A one-dimensional cluster ABCD with contact forces

The real line holds one particle A of mass 5, one particle B of mass 5, one particle C of mass 1 and one particle D of mass 1. H = Σpᵢ²/2mᵢ + Σgᵢⱼδ(xᵢ − xⱼ) over six pairs (ħ = 1), where g(AB) = −1, g(AC) = −3, g(AD) = −2, g(BC) = −1, g(BD) = −1 and g(CD) = 2. Is ABCD stable, and where is the bottom E of its spectrum?

Decimal bounds, including those on the margin of stability, are rounded outwards (lower ones down, upper ones up). Percentages come from the printed bounds.

A pair of reduced mass μ has the cusp exp(−κ|x|), with κ = −μg: κ(AB) = 1 × 5/2 = 5/2, κ(AC) = 3 × 5/6 = 5/2, κ(AD) = 2 × 5/6 = 5/3, κ(BC) = 1 × 5/6 = 5/6, κ(BD) = 1 × 5/6 = 5/6 and κ(CD) = −2 × 1/2 = −1. So AB is bound at −½ × 5/2 × 1 = −5/4, AC is bound at −½ × 5/2 × 3 = −15/4, AD is bound at −½ × 5/3 × 2 = −5/3, BC is bound at −½ × 5/6 × 1 = −5/12 and BD is bound at −½ × 5/6 × 1 = −5/12.

Hall–Post: the internal kinetic energy is the sum of the pairs' relative ones with weights (mᵢ + mⱼ)/12, and each weight divides that pair's energy. Dropping the CD repulsion leaves E ≥ −(5/4)/(5/6) − (15/4)/(1/2) − (5/3)/(1/2) − (5/12)/(1/2) − (5/12)/(1/2) = −14.

Barta: E is at least the least Hψ/ψ of any positive ψ. The product ψ of the six cusps cancels every δ, and decays in each gap at the rate a = Σκ of the pairs spanning it. With vᵢ = −∂ᵢ ln ψ/mᵢ, the twelve orderings up to reflection have
ordering | a | v | Hψ/ψ = −Σ½mv² | probability
ABCD | 20/3, 35/6, 3/2 | −4/3, 1/6, 13/3, 3/2 | −541/36 | 0.0540
ABDC | 20/3, 35/6, 7/3 | −4/3, 1/6, 7/2, 7/3 | −481/36 | 0.0347
ACBD | 20/3, 4, 3/2 | −4/3, 8/3, 1/2, 3/2 | −39/4 | 0.0788
ACDB | 20/3, 4, 25/6 | −4/3, 8/3, −1/6, 5/6 | −39/4 | 0.0284
ADBC | 20/3, 29/6, 7/3 | −4/3, 11/6, 1/2, 7/3 | −341/36 | 0.0419
ADCB | 20/3, 29/6, 25/6 | −4/3, 11/6, 2/3, 5/6 | −97/12 | 0.0235
BACD | 25/6, 35/6, 3/2 | −5/6, −1/3, 13/3, 3/2 | −451/36 | 0.0864
BADC | 25/6, 35/6, 7/3 | −5/6, −1/3, 7/2, 7/3 | −391/36 | 0.0556
BCAD | 25/6, 29/6, 3/2 | −5/6, −2/3, 2/3, 3/2 | −151/36 | 0.1043
BDAC | 25/6, 4, 7/3 | −5/6, 1/6, 1/3, 7/3 | −19/4 | 0.0810
CABD | 7/3, 4, 3/2 | −7/3, −1/3, 1/2, 3/2 | −19/4 | 0.2251
CBAD | 7/3, 29/6, 3/2 | −7/3, −1/2, 2/3, 3/2 | −67/12 | 0.1863
The least value, in ABCD, proves E ≥ −541/36 ≥ −15.0278. The probabilities go as 1/Πa, and averaging with their unrounded values gives E ≤ −7.5252.

The v need not be a gradient. Squaring ∂ᵢ + mᵢvᵢ proves E ≥ −max Σ½mv² whenever the separation speeds of two neighbours, before and after their exchange, add up to at least −2g: 2 for AB, 6 for AC, 4 for AD, 2 for BC, 2 for BD and −4 for CD. The optimum rounds to this, with v reversed and negated in mirror images.
ordering | v | Σ½mv²
ABCD | −1.01, 0.22, 3.21, 0.75 | 8.10455
ABDC | −1.05, 0.18, 2.92, 1.38 | 8.05265
ACBD | −1.32, 1.68, 0.69, 1.47 | 8.0379
ACDB | −1.22, 2.25, −0.38, 0.84 | 8.08845
ADBC | −1.28, 1.32, 0.58, 2.13 | 8.07665
ADCB | −1.33, 1.8, 0.43, 0.88 | 8.0707
BACD | −0.82, −0.05, 3.46, 0.89 | 8.0691
BADC | −0.86, −0.09, 3.1, 1.67 | 8.0687
BCAD | −1.06, −1.51, 0.98, 1.85 | 8.0613
BDAC | −1.05, −0.3, 0.51, 3.04 | 8.0723
CABD | −3.28, −0.28, 0.58, 1.83 | 8.09065
CBAD | −2.93, −0.48, 0.66, 2.06 | 8.07925
In CABD, for instance, CA has 3 + 3 = 6 with ACBD, AB has 0.86 + 1.14 = 2 with CBAD and BD has 1.25 + 0.75 = 2 with CADB. Hence E ≥ −8.10455.

For an upper bound, let the rate in a gap depend freely on the two groups that it separates: a = 6.4 for A–BCD, 4.4 for B–ACD, 2.7 for C–ABD, 1.6 for D–ABC, 5.3 for AB–CD, 4.5 for AC–BD and 5.4 for AD–BC.
ordering | probability, rounded to sum to 1 | v | Σ½mv² | contacts Σga
ABCD | 0.0713 | −1.28, 0.22, 3.7, 1.6 | 12.34 | −6.4 − 5.3 + 3.2 = −8.5
ABDC | 0.0423 | −1.28, 0.22, 2.6, 2.7 | 11.24 | −6.4 − 5.3 + 5.4 = −6.3
ACBD | 0.0840 | −1.28, 1.9, 0.58, 1.6 | 8.022 | −19.2 − 4.5 − 1.6 = −25.3
ACDB | 0.0306 | −1.28, 1.9, 0.1, 0.88 | 7.842 | −19.2 + 9 − 4.4 = −14.6
ADBC | 0.0415 | −1.28, 1, 0.54, 2.7 | 8.970 | −12.8 − 5.4 − 2.7 = −20.9
ADCB | 0.0255 | −1.28, 1, 1, 0.88 | 7.032 | −12.8 + 10.8 − 4.4 = −6.4
BACD | 0.1038 | −0.88, −0.18, 3.7, 1.6 | 10.14 | −4.4 − 15.9 + 3.2 = −17.1
BADC | 0.0615 | −0.88, −0.18, 2.6, 2.7 | 9.042 | −4.4 − 10.6 + 5.4 = −9.6
BCAD | 0.1019 | −0.88, −1, 0.76, 1.6 | 5.160 | −4.4 − 16.2 − 3.2 = −23.8
BDAC | 0.0724 | −0.88, −0.1, 0.36, 2.7 | 5.910 | −4.4 − 9 − 8.1 = −21.5
CABD | 0.1992 | −2.7, −0.36, 0.58, 1.6 | 6.090 | −8.1 − 4.5 − 1.6 = −14.2
CBAD | 0.1660 | −2.7, −0.54, 0.76, 1.6 | 7.098 | −2.7 − 5.4 − 3.2 = −11.3
The unrounded entries give E ≤ −7.7520, and sums of 3, 8 and 24 such functions give −7.7936, −7.8488 and −7.8734 (1.2 s).

Against E ≤ −7.8734, relative gaps are 78% for Hall–Post, 91% for Barta and 2.6% for the unrounded v, whose bound is −8.0749 (30 ms). Dropping the CD repulsion lowers that to −9.991. Uncertified, the optimum's multipliers (and the trial state) give probability 0.169 (0.185) to CABD, 0.149 (0.158) to CBAD and 0.129 (0.112) to BACD, the trial state's three likeliest orderings, while ⟨δ⟩ is 3.23 (3.26) for AB, 2.58 (2.57) for AC, 1.57 (1.54) for AD, 1.90 (1.88) for BC, 1.35 (1.36) for BD and 0.61 (0.76) for CD.

The same bound on the fragments gives thresholds of at least −6.7608 for D + ABC, at least −4.3473 for C + ABD, at least −4.2124 for B + ACD, −25/6 for AC + BD, −25/12 for AD + BC, −5/4 for AB + CD and at least −0.6156 for A + BCD. So ABCD is stable, by at least 1.1126, or about 14% of |E|.